39 electrons with spin and two valleys in a two-dimensional parabolic dot

N = 39 electrons with spin and two valleys have H = Σ½(pᵢ² + rᵢ²) + ΣV(rᵢⱼ) on ℝ², in oscillator units, with V = 2/r for each of 741 pair distances r. E is the ground-state energy.

Bounds are rounded outwards (lower ones down, upper ones up), and the constants in the tangent bound in the safe direction. Gaps come from the printed numbers.

Filling shells gives 4 × 1 + 8 × 2 + 12 × 3 + 15 × 4 = 116 for V = 0, of which 115 is internal. Keeping fractions x of the internal kinetic energy and y of the trap leaves 115√(xy).

Tangent: convexity in r² gives 1/r ≥ 3/(2 × 4.4) − r²/(2 × 4.4³). Over 741 pairs that uses 39 × 2/4.4³ ≤ 0.91567 of the trap, so E ≥ 1 + 115√0.08433 + 2223/4.4, at least 539.62.

Pairs: give them 0.7 of the kinetic energy and 0.97 of the trap, as 1.4p²/39 + 0.97r²/78 + 2/r each. Its levels are certified to be at least 0.7315 if even and 0.7335 if odd, and the Young diagram [4⁹,3] allows the most even pairs, (741 − 114)/2 = 313.5. So E ≥ 1 + 115√(0.3 × 0.03) + 313.5 × 0.7315 + 427.5 × 0.7335 ≥ 554.80. Giving them everything, as Hall and Post do, yields 555.24, which is better.

Onsager: centre a countercharge 39 on the centre of mass, ρ = 0, with surface density ∝ √(5.85² − ρ²). In the plane its potential is at least 29.25π(1 − ρ²/68.445)/5.85, and its self-energy is 456.3π/5.85. Spreading each electron on a sphere of radius 5.85/√117 costs at most √117/5.85. As field energy is positive, ΣV + 0.91799 × ½Σρᵢ² ≥ 2 × (367.566 − 72.111) up to rounding, so E ≥ 1 + 115√0.08201 + 590.910, at least 624.84.

From above, average the C(16, 15) determinants of least quanta at internal frequency Ω. By relative quanta q, with 1/r in units of √(πΩ/2):
q | pairs | ⟨1/r⟩ | product
0 | 7521/64 | 1 | 117.516
1 | 3555/16 | 1/2 | 111.094
2 | 7893/64 | 1/2 | 61.664
3 | 615/4 | 3/8 | 57.656
4 | 3915/64 | 3/8 | 22.939
5 | 825/16 | 5/16 | 16.113
6 | 735/64 | 5/16 | 3.589
The sum is 390.571, so the energy is 1 + 57.5(Ω + 1/Ω) + 979.016√Ω, and Ω = 0.23 gives E ≤ 733.75.

Relative to the shift 733.75 − 116, the gaps are 31% for the tangent, 29% for pairs and 18% for Onsager, so 624.84 ≤ E ≤ 733.75.

For other N:
N | free | tangent point | tangent bound | radius | Onsager | Ω | upper
19 | 41 | 3.5 | 161.05 | 4.65 | 172.04 | 0.27 | 217.80
38 | 112 | 4.4 | 516.76 | 5.8 | 596.85 | 0.23 | 702.50
40 | 120 | 4.45 | 562.96 | 5.9 | 653.34 | 0.23 | 765.56
78 | 328 | 5.55 | 1720.95 | 7.3 | 2107.34 | 0.21 | 2356.61